BH⁵⁺ at a bond length of 1, lowest π state: bounding the mean distance from the nucleus of charge 1 from both sides by a moment bootstrap

An electron moves around two fixed nuclei on the z axis: A, of charge 5, at z = −0.5, and B, of charge 1, at z = 0.5. The boron nucleus is A, not B. The electron's distances are a from A and b from B. E is the lowest level with angular momentum 1 about the z axis. In atomic units, without the constant Coulomb energy between A and B,
  H = −∇²/2 + V, with V = −5/a − 1/b.
Take it as known from a trial state that E ≤ −3.94579. The trial state's other means are not bounds, however. The task is to bound the mean distance from the nucleus of charge 1 in the exact state, without a basis set.

The configurations are |a − b| ≤ 1 ≤ a + b. Let c = (a² + b² − 1)/(2ab), the cosine of the angle between the directions to A and B. The lowest state is unique and has no nodes beyond those that its symmetry forces, so it is χ times a function of a and b, where χ = x + iy. As ∇²χ = 0, ∇²(χf) = χΔf, where Δf = ∇²f + 2∇χ·∇f/χ. Then
  |∇a|² = 1, |∇b|² = 1, ∇a·∇b = c, Δa = 4/a, Δb = 4/b.
The quantity to bound is the mean of O = b. In the trial state, which comes from a large variational calculation, this mean is about 1.316 (computed).

Let ψ be the lowest state, ⟨X⟩ the mean of X with weight |ψ|², and g = ∇ ln(ψ/χ). For any function f, ⟨f(H − E)⟩ = 0, which after integrating by parts reads
  ⟨f|g|²/2 + f(V − E) − Δf/4⟩ = 0.
For any vector field Y, integrating by parts gives
  ⟨Y·g + div Y/2⟩ = 0,
where div includes the weight |χ|², so that div(h∇v) = ∇h·∇v + hΔv. Here Y and ∇f must stay bounded near the charges, have no jumps, and grow at most like a power, so that no boundary term is left. The bootstrap keeps a few of these identities, forgets that they come from a wave function, and allows any probability distribution of the configuration and of g that satisfies them. The bound is the most extreme mean of any allowed distribution. An identity that this distribution already satisfies can't improve it alone. One that it violates may not either, if other distributions tie with it. To prove a bound, add the identities with multipliers, so that f and Y become sums. Completing the square in g gives
  ⟨f(V − E) − Δf/4 + div Y/2 − |Y|²/(2f)⟩ ≤ 0, provided that f ≥ 0.
As f ≥ 0, this stays true with E raised to −3.94579. Call the function in these brackets U. Then if O + U ≥ C everywhere, ⟨O⟩ ≥ C, and if O − U ≤ C everywhere, ⟨O⟩ ≤ C. “Proved” means that this was verified rigorously for all configurations by Bernstein subdivision. Proved bounds are rounded outwards. Limits are for ε → 0⁺, and a vanishing probability can still add to a mean that is large there. The distributions are rounded, so they meet even the kept identities only to within about 3% of their terms.

Each round scans a list of 27 simple identities (26 for the upper bound) for single additions, taking each f with its matching Y. It also looks for groups, by adding all the identities up to some degree and, if they gain, dropping the least useful in turn. It sets aside additions that gain too little, are numerically doubtful, or would bring more than 6 new identities or 14 in all. Of the rest it keeps the one with the largest estimate of ln(old gap/new gap)/(n + 1), even if another has a better bound. Here n is the number of identities added, and the gap is to the trial state's mean of O. Any other additions shown are picked afterwards, and only if their bounds are worse and don't nearly tie. The tests on the distributions also come afterwards, and play no part in the choice.

First the lower bound. Start with (1), (2) and (3):
  (1) f = 1: ⟨|g|²⟩/2 − 5⟨1/a⟩ − ⟨1/b⟩ − E = 0.
  (2) Y = ∇a: ⟨∇a·g⟩ + 2⟨1/a⟩ = 0.
  (3) Y = ∇b: ⟨∇b·g⟩ + 2⟨1/b⟩ = 0.
With f = 0.12 and Y = 0.3∇a + 0.2∇b, ⟨O⟩ ≥ 0.49 is proved.
The allowed distribution with the smallest ⟨O⟩ is about this one (computed), which no wave function has:
  probability 1 at a = 1.49, b = 0.49 (on the axis, on the side of B), with g = −2.5∇a − 1.67∇b
  probability 1.4ε at a = ε, b = 1 + ε (at A), with g = −2.5∇a − 1.67∇b

Round 1. Some of the candidate identities, tested on this distribution with E = −3.94579:
  (4) f = a²: ⟨a²|g|²⟩/2 − 5/2 − ⟨a²/b⟩ − 5⟨a⟩ − E⟨a²⟩ = 0.
    Here the left side is 19.3 − 2.5 − 4.5 − 7.5 + 8.8 ≈ 13.6.
  (5) Y = a²∇a: ⟨a²∇a·g⟩ + 3⟨a⟩ = 0.
    Here the left side is −9.26 + 4.47 ≈ −4.79.
  (6) Y = a²∇b: ⟨a²∇b·g⟩ + 2⟨a²/b⟩ + ⟨ac⟩ = 0.
    Here the left side is −9.26 + 9.06 + 1.49 ≈ 1.29.
  (7) f = a: ⟨a|g|²⟩/2 − ⟨1/a⟩ − 5 − ⟨a/b⟩ − E⟨a⟩ = 0.
    Here the left side is 13.0 − 2.1 − 5.0 − 3.0 + 5.9 ≈ 8.8.
  (8) Y = a∇a: ⟨a∇a·g⟩ + 5/2 = 0.
    Here the left side is −6.21 + 2.50 ≈ −3.71.
  (9) Y = a∇b: ⟨a∇b·g⟩ + 2⟨a/b⟩ + ⟨c⟩/2 = 0.
    Here the left side is −6.21 + 6.08 + 0.50 ≈ 0.37.
  (10) f = b: ⟨b|g|²⟩/2 − ⟨1/b⟩ − 1 − 5⟨b/a⟩ − E⟨b⟩ = 0.
    Here the left side is 4.26 − 2.04 − 1.00 − 8.64 + 1.93 ≈ −5.49.
  (11) Y = b∇a: ⟨b∇a·g⟩ + 2⟨b/a⟩ + ⟨c⟩/2 = 0.
    Here the left side is −2.04 + 3.46 + 0.50 ≈ 1.92.
  (12) Y = b∇b: ⟨b∇b·g⟩ + 5/2 = 0.
    Here the left side is −2.04 + 2.50 ≈ 0.46.
  (13) f = b²: ⟨b²|g|²⟩/2 − 5/2 − 5⟨b²/a⟩ − ⟨b⟩ − E⟨b²⟩ = 0.
    Here the left side is 2.09 − 2.50 − 7.81 − 0.49 + 0.95 ≈ −7.76.
  (14) Y = b²∇a: ⟨b²∇a·g⟩ + 2⟨b²/a⟩ + ⟨bc⟩ = 0.
    Here the left side is −1.00 + 3.12 + 0.49 ≈ 2.61.
  (15) Y = b²∇b: ⟨b²∇b·g⟩ + 3⟨b⟩ = 0.
    Here the left side is −1.00 + 1.47 ≈ 0.47.
Adding identities to those kept so far would give (computed):
  (4), (5) and (6): ⟨O⟩ ≥ 1.08
  (7), (8) and (9): ⟨O⟩ ≥ 1.12
  (8), (10) and (11): ⟨O⟩ ≥ 1.17
  (10), (11) and (12): ⟨O⟩ ≥ 0.84
  (13), (14) and (15): ⟨O⟩ ≥ 0.74
Keep (8), (10) and (11). Leaving one of them out would give, for example (computed):
  (10) and (11) alone: ⟨O⟩ ≥ 0.83
  (8) and (10) alone: ⟨O⟩ ≥ 0.78
With f = 0.677 + 0.19b and Y = (1.17 − 0.2a + b)∇a + 0.6∇b, ⟨O⟩ ≥ 1.159 is proved.
The allowed distribution with the smallest ⟨O⟩ is about this one (computed), which no wave function has:
  probability 0.38 at a = 0.46, b = 0.97 (on the side of A), with g = −2.38∇a − 0.7∇b
  probability 0.32 at a = 0.97, b = 1.97 (on the axis, on the side of A), with g = −2.8∇a − 0.57∇b
  probability 0.3 at a = 1.37, b = 0.58 (on the side of B), with g = −1.88∇a − 0.762∇b

Round 2. Some of the candidate identities, tested on this distribution with E = −3.94579:
  (7) as above.
    Here the left side is 3.65 − 1.37 − 5.00 − 1.05 + 3.54 ≈ −0.23.
  (9) as above.
    Here the left side is −2.14 + 2.09 + 0.31 ≈ 0.26.
  (13) as above.
    Here the left side is 8.6 − 2.5 − 10.7 − 1.2 + 6.7 ≈ 0.9.
  (14) as above.
    Here the left side is −5.33 + 4.26 + 0.83 ≈ −0.24.
  (15) as above.
    Here the left side is −4.80 + 3.52 ≈ −1.28.
  (12) as above.
    Here the left side is −2.91 + 2.50 ≈ −0.41.
  (4) as above.
    Here the left side is 3.75 − 2.50 − 1.21 − 4.48 + 3.73 ≈ −0.71.
  (5) as above.
    Here the left side is −2.60 + 2.69 ≈ 0.09.
  (6) as above.
    Here the left side is −2.34 + 2.41 + 0.65 ≈ 0.72.
Adding identities to those kept so far would give (computed):
  (7) and (9): ⟨O⟩ ≥ 1.182
  (13), (14) and (15): ⟨O⟩ ≥ 1.210
  (12): ⟨O⟩ ≥ 1.177
  (4), (5) and (6): ⟨O⟩ ≥ 1.222
  (9): ⟨O⟩ ≥ 1.180
Keep (4), (5) and (6). Leaving one of them out would give, for example (computed):
  (4) and (5) alone: no gain (meaning under about 1% of what is left to gain)
  (4) and (6) alone: ⟨O⟩ ≥ 1.213
With f = 1.344 − 0.24b + 0.044a² and Y = (3.26 + 0.2a − 0.5b − 0.25a²)∇a + (0.25 + 0.35a²)∇b, ⟨O⟩ ≥ 1.219 is proved.
The allowed distribution with the smallest ⟨O⟩ is about this one (computed), which no wave function has:
  probability 0.661 at a = 0.89, b = 0.87 (on the side of B), with g = −2.4∇a − 0.45∇b
  probability 0.25 at a = 0.59, b = 1.59 (on the axis, on the side of A), with g = −2.55∇a − 0.38∇b
  probability 0.078 at a = 1.8, b = 2.8 (on the axis, on the side of A), with g = −1.73∇a − 1.7∇b
  probability 0.006 at a = 0.7, b = 1.7 (on the axis, on the side of A), with g = −2.54∇a − 0.44∇b
  probability 0.005 at a = 3.5, b = 4 (on the side of A), with g = 1.2∇a − 4.92∇b
  probability 0.14ε at a = ε, b = 1 + ε (at A), with g = −2.5∇a − 0.23∇b

Round 3. Some of the candidate identities, tested on this distribution with E = −3.94579:
  (9) as above.
    Here the left side is −1.76 + 1.65 + 0.29 ≈ 0.18.
  (12) as above.
    Here the left side is −2.77 + 2.50 ≈ −0.27.
Adding identities to those kept so far would give (computed):
  (9): ⟨O⟩ ≥ 1.266
  (12): ⟨O⟩ ≥ 1.228
Keep (9). With f = 1.4307 − 0.254b + 0.02a² and Y = (3.55 + 0.09a − 0.6b − 0.23a²)∇a + (0.09 + 0.34a + 0.2a²)∇b, ⟨O⟩ ≥ 1.263 is proved.
The allowed distribution with the smallest ⟨O⟩ is about this one (computed), which no wave function has:
  probability 0.497 at a = 0.69, b = 0.86 (on the side of A), with g = −2.44∇a − 0.34∇b
  probability 0.31 at a = 1.23, b = 2 (on the side of A), with g = −2.22∇a − 0.851∇b
  probability 0.12 at a = 0.34, b = 1.34 (on the axis, on the side of A), with g = −2.52∇a − 0.21∇b
  probability 0.073 at a = 1.76, b = 0.76 (on the axis, on the side of B), with g = −1.95∇a − 1.01∇b

Round 4. Some of the candidate identities, tested on this distribution with E = −3.94579:
  (7) as above.
    Here the left side is 3.55 − 1.37 − 5.00 − 0.79 + 3.53 ≈ −0.08.
  (16) f = ab: ⟨ab|g|²⟩/2 − ⟨a/b⟩ − ⟨b/a⟩ − ⟨a⟩ − 5⟨b⟩ − ⟨c⟩/2 − E⟨ab⟩ = 0.
    Here the left side is 5.05 − 0.79 − 1.63 − 0.89 − 6.32 − 0.28 + 4.77 ≈ −0.09.
  (17) Y = ab∇a: ⟨ab∇a·g⟩ + 5⟨b⟩/2 + ⟨ac⟩/2 = 0.
    Here the left side is −3.46 + 3.16 + 0.29 ≈ −0.01.
  (18) Y = ab∇b: ⟨ab∇b·g⟩ + 5⟨a⟩/2 + ⟨bc⟩/2 = 0.
    Here the left side is −2.87 + 2.23 + 0.43 ≈ −0.21.
  (13) as above.
    Here the left side is 7.8 − 2.5 − 11.0 − 1.3 + 7.4 ≈ 0.4.
  (14) as above.
    Here the left side is −5.35 + 4.40 + 0.86 ≈ −0.09.
  (15) as above.
    Here the left side is −4.58 + 3.79 ≈ −0.79.
Adding identities to those kept so far would give (computed):
  (7): ⟨O⟩ ≥ 1.272
  (16), (17) and (18): ⟨O⟩ ≥ 1.292
  (13), (14) and (15): ⟨O⟩ ≥ 1.275
  (15): ⟨O⟩ ≥ 1.271
Keep (16), (17) and (18). Leaving one of them out would give, for example (computed):
  (16) and (17) alone: ⟨O⟩ ≥ 1.268
  (16) and (18) alone: ⟨O⟩ ≥ 1.279
With f = 2.3217 − 0.671b − 0.165a² + 0.24ab and Y = (5.46 − 0.544a − 1.2b − 0.52a² + 0.8ab)∇a + (0.155 + 0.66a + 0.05a² − 0.24ab)∇b, ⟨O⟩ ≥ 1.291 is proved.

Now the upper bound. Start with (1), (2) and (3).
No bound is found with these alone, so the search first adds (10), (11) and (12).
With f = 0.056 + 0.8464b and Y = (0.16 + 2.1b)∇a + (0.5 − 0.11b)∇b, ⟨O⟩ ≤ 1.354 is proved.
The allowed distribution with the largest ⟨O⟩ is about this one (computed), which no wave function has:
  probability 0.967 at a = 0.72, b = 1.22 (on the side of A), with g = −2.5∇a − 0.34∇b
  probability 0.033 at a = 1.25, b = 0.25 (on the axis, on the side of B), with g = −2.56∇a − 1.77∇b
  probability 0.16ε at a = 1/ε, b = 1/ε + 1 (far away, on the axis, on the side of A), with g = −2.48∇a + 0.13∇b

Round 1. Some of the candidate identities, tested on this distribution with E = −3.94579:
  (8) as above.
    Here the left side is −2.43 + 2.50 ≈ 0.07.
  (13) as above.
    Here the left side tends to +∞.
  (14) as above.
    Here the left side tends to −∞.
  (15) as above.
    Here the left side tends to −∞.
  (7) as above.
    Here the left side is 3.38 − 1.37 − 5.00 − 0.74 + 3.54 ≈ −0.19.
  (9) as above.
    Here the left side is −1.79 + 1.47 + 0.29 ≈ −0.03.
Adding identities to those kept so far would give (computed):
  (8): ⟨O⟩ ≤ 1.351
  (13), (14) and (15): ⟨O⟩ ≤ 1.336
  (7), (8) and (9): ⟨O⟩ ≤ 1.350
Keep (13), (14) and (15). Leaving one of them out would give, for example (computed):
  (13) and (14) alone: ⟨O⟩ ≤ 1.344
With f = 0.2427 + 0.67b + 0.044b² and Y = (0.55 + 1.8b + 0.05b²)∇a + (0.47 − 0.18b + 0.05b²)∇b, ⟨O⟩ ≤ 1.3365 is proved.
The allowed distribution with the largest ⟨O⟩ is about this one (computed), which no wave function has:
  probability 0.772 at a = 0.84, b = 1.23 (on the side of A), with g = −2.51∇a − 0.29∇b
  probability 0.15 at a = 1.28, b = 2.28 (on the axis, on the side of A), with g = −2.46∇a − 0.16∇b
  probability 0.05 at a = 0.185, b = 0.815 (between A and B, on the side of A), with g = −2.51∇a − 0.44∇b
  probability 0.028 at a = 1.24, b = 0.24 (on the axis, on the side of B), with g = −2.43∇a − 1.06∇b

Round 2. Some of the candidate identities, tested on this distribution with E = −3.94579:
  (6) as above.
    Here the left side is −1.75 + 1.46 + 0.60 ≈ 0.31.
  (8) as above.
    Here the left side is −2.38 + 2.50 ≈ 0.12.
  (18) as above.
    Here the left side is −2.57 + 2.21 + 0.43 ≈ 0.07.
  (9) as above.
    Here the left side is −1.75 + 1.53 + 0.29 ≈ 0.07.
  (7) as above.
    Here the left side is 3.24 − 1.33 − 5.00 − 0.77 + 3.49 ≈ −0.37.
Adding identities to those kept so far would give (computed):
  (6): ⟨O⟩ ≤ 1.3341
  (18): ⟨O⟩ ≤ 1.3348
  (9): ⟨O⟩ ≤ 1.3343
  (7) and (8): ⟨O⟩ ≤ 1.3297
Keep (7) and (8). Leaving one of them out would give, for example (computed):
  (8) alone: ⟨O⟩ ≤ 1.3326
  (7) alone: ⟨O⟩ ≤ 1.3319
With f = 0.4177 − 0.12a + 0.811b + 0.01b² and Y = (0.92 − 0.3a + 2.16b − 0.04b²)∇a + (0.564 − 0.185b + 0.04b²)∇b, ⟨O⟩ ≤ 1.3301 is proved.
The allowed distribution with the largest ⟨O⟩ is about this one (computed), which no wave function has:
  probability 0.581 at a = 0.59, b = 1.05 (on the side of A), with g = −2.45∇a − 0.34∇b
  probability 0.19 at a = 1.44, b = 1.58 (on the side of A), with g = −2.45∇a − 0.24∇b
  probability 0.16 at a = 1.03, b = 2.03 (on the axis, on the side of A), with g = −2.44∇a − 0.18∇b
  probability 0.051 at a = 2.9, b = 1.9 (on the axis, on the side of B), with g = −2.43∇a − 0.22∇b
  probability 0.018 at a = 1.22, b = 0.22 (on the axis, on the side of B), with g = −2.28∇a − 1.17∇b

Round 3. Some of the candidate identities, tested on this distribution with E = −3.94579:
  (16) as above.
    Here the left side is 4.88 − 0.76 − 1.59 − 0.95 − 6.68 − 0.29 + 5.57 ≈ 0.18.
  (17) as above.
    Here the left side is −3.70 + 3.34 + 0.34 ≈ −0.02.
  (18) as above.
    Here the left side is −3.02 + 2.38 + 0.44 ≈ −0.20.
  (19) f = b³: ⟨b³|g|²⟩/2 − 9⟨b⟩/2 − 5⟨b³/a⟩ − ⟨b²⟩ − E⟨b³⟩ = 0.
    Here the left side is 10.7 − 6.0 − 15.4 − 2.0 + 12.3 ≈ −0.4.
  (20) Y = b³∇a: ⟨b³∇a·g⟩ + 2⟨b³/a⟩ + 3⟨b²c⟩/2 = 0.
    Here the left side is −8.14 + 6.16 + 2.17 ≈ 0.19.
  (21) Y = b³∇b: ⟨b³∇b·g⟩ + 7⟨b²⟩/2 = 0.
    Here the left side is −6.88 + 6.86 ≈ −0.02.
  (4) as above.
    Here the left side is 4.30 − 2.50 − 0.87 − 4.76 + 4.82 ≈ 0.99.
  (5) as above.
    Here the left side is −3.23 + 2.85 ≈ −0.38.
  (6) as above.
    Here the left side is −2.77 + 1.75 + 0.67 ≈ −0.35.
Adding identities to those kept so far would give (computed):
  (16), (17) and (18): ⟨O⟩ ≤ 1.3267
  (19), (20) and (21): ⟨O⟩ ≤ 1.3233
  (4), (5) and (6): ⟨O⟩ ≤ 1.3283
  (17): no gain
  (6): ⟨O⟩ ≤ 1.3284
Keep (19), (20) and (21). Leaving one of them out would give, for example (computed):
  (19) and (21) alone: no gain
With f = 0.6718 − 0.155a + 1.1706b − 0.5152b² + 0.1782b³ and Y = (1.338 − 0.4a + 3.45b − 1.6b² + 0.5b³)∇a + (0.9265 − 0.902b + 0.37b² + 0.0005b³)∇b, ⟨O⟩ ≤ 1.3236 is proved.

Together, 1.291 ≤ ⟨O⟩ ≤ 1.3236.